Ground-state energy of soft matter in 3 dimensions with the harmonic contact repulsion max(0, 1 − r/2.6)²

Identical classical particles lie in 3 dimensions at mean density 1, with the pair energy v(r) = max(0, 1 − r/2.6)². They may coincide. Bound e₀, the infimum of the energy per particle e over all periodic configurations, with any cell and any number of particles in it.

Bounds are rounded outwards (lower ones down, upper ones up). Unless stated otherwise, gaps come from the printed bounds.

Poisson summation gives, for any smooth and rapidly falling radial h,
e = [ĥ(0) − h(0)]/2 + ½ Σ n (v − h)(r) + ½ Σ m ĥ(k),
where n is the mean number of partners at distance r, m ≥ 0 is the Bragg intensity at |k| > 0 (1 for each reciprocal vector of a lattice), and transforms use exp(−2πik·x). The first term is Cohn and Kumar's bound if h ≤ v and ĥ ≥ 0. Numerically v̂(0) = 7.3622, and v̂ stays above −10⁻⁵ up to k = 4.

The best trial crystal from a wider scan, and four of its rivals, with each pair on a site costing v(0) = 1. Both v and e use the unrounded r, and e covers all shells, with the tail bounded.
crystal | per site | first three r (n) on other sites | v(r) | e, at most
body-centred tetragonal (c/a = 0.6) | 1 | 0.896 (2), 1.147 (8), 1.494 (4) | 0.429, 0.312, 0.181 | 3.2628
simple cubic | 1 | 1 (6), 1.414 (12), 1.732 (8) | 0.379, 0.208, 0.111 | 3.2650
diamond | 1 | 0.866 (4), 1.414 (12), 1.658 (12) | 0.445, 0.208, 0.131 | 3.2816
fcc | 2 | 1.414 (24), 2 (12), 2.449 (48) | 0.208, 0.0533, 0.00335 | 3.396
ideal hcp | 2 | 1.414 (24), 2 (12), 2.309 (4) | 0.208, 0.0533, 0.0125 | 3.401

A certificate of degree 3. With x = 0.5πr² and y = πk²/0.5, the transform takes x, x², x³ times e⁻ˣ to 1.5 − y, 3.75 − 5y + y², 13.125 − 26.25y + 10.5y² − y³ times 0.5^(−3/2) e⁻ʸ. So
h = (0.908 − 0.196x + 0.476x² − 0.0451x³) e⁻ˣ has
ĥ = 0.5^(−3/2) (1.8070625 − 1.000125y + 0.00245y² + 0.0451y³) e⁻ʸ.
Interval arithmetic proves h ≤ v and ĥ ≥ 0. It's nearly tight at r = 0.24 (v = 0.8239, h = 0.8168), r = 2.6 (v = 0, h = −3.669×10⁻⁵) and k = 0.65 (ĥ = 0.0026). With ĥ(0) = 5.1111 it gives e₀ ≥ 2.1.

Higher degrees, verified in the same way, with the best of five widths. Gaps are relative to the correlation energy, 0.4183, by which the upper bound undercuts the 3.6811 of uncorrelated particles. The shells (uncertified) are the first with a weight over 0.001 in the relaxed optimum, the cheapest n, m ≥ 0 that obey Poisson's formula to that degree. No configuration need have them.
degree | x/πr² | r (n) | k (m) | lower bound | gap | seconds (for that width)
3 | 0.5 | 0.238 (5.23), 2.596 (1134) | 0.653 (15.4) | 2.15 | 266% | 0.08
7 | 0.5 | 1.053 (8.89), 1.663 (23.5), 2.46 (69.2) | 0.966 (4.54), 1.459 (29.5) | 3.1989 | 15% | 0.1
15 | 0.8 | 1.046 (8.41), 1.531 (7.64), 1.665 (10.8) | 0.947 (3.7), 1.322 (13.5) | 3.2445 | 4.4% | 0.2
27 | 1 | 1.049 (8.58), 1.577 (13.9), 1.777 (6.89) | 0.949 (3.73), 1.325 (13.8) | 3.2467 | 3.8% | 0.3
41 | 1 | 1.049 (8.55), 1.573 (13.5), 1.771 (7.36) | 0.949 (3.74), 1.325 (13.7) | 3.2468 | 3.8% | 0.5
So 3.2468 ≤ e₀ ≤ 3.2628.

The gap, from unrounded values, shell by shell in the best trial state:
shell | n or m | share of gap
r = 0.896 | 2 | 3.4%
r = 1.147 | 8 | 1.7%
r = 1.494 | 4 | 0.1%
k = 0.947 | 4 | 0.1%
k = 1.301 | 8 | 3.7%
k = 1.339 | 4 | 0.5%
Farther shells supply 90.5%.

The last h also proves e₀ ≥ 3.65774ρ − 0.41094 at every density ρ.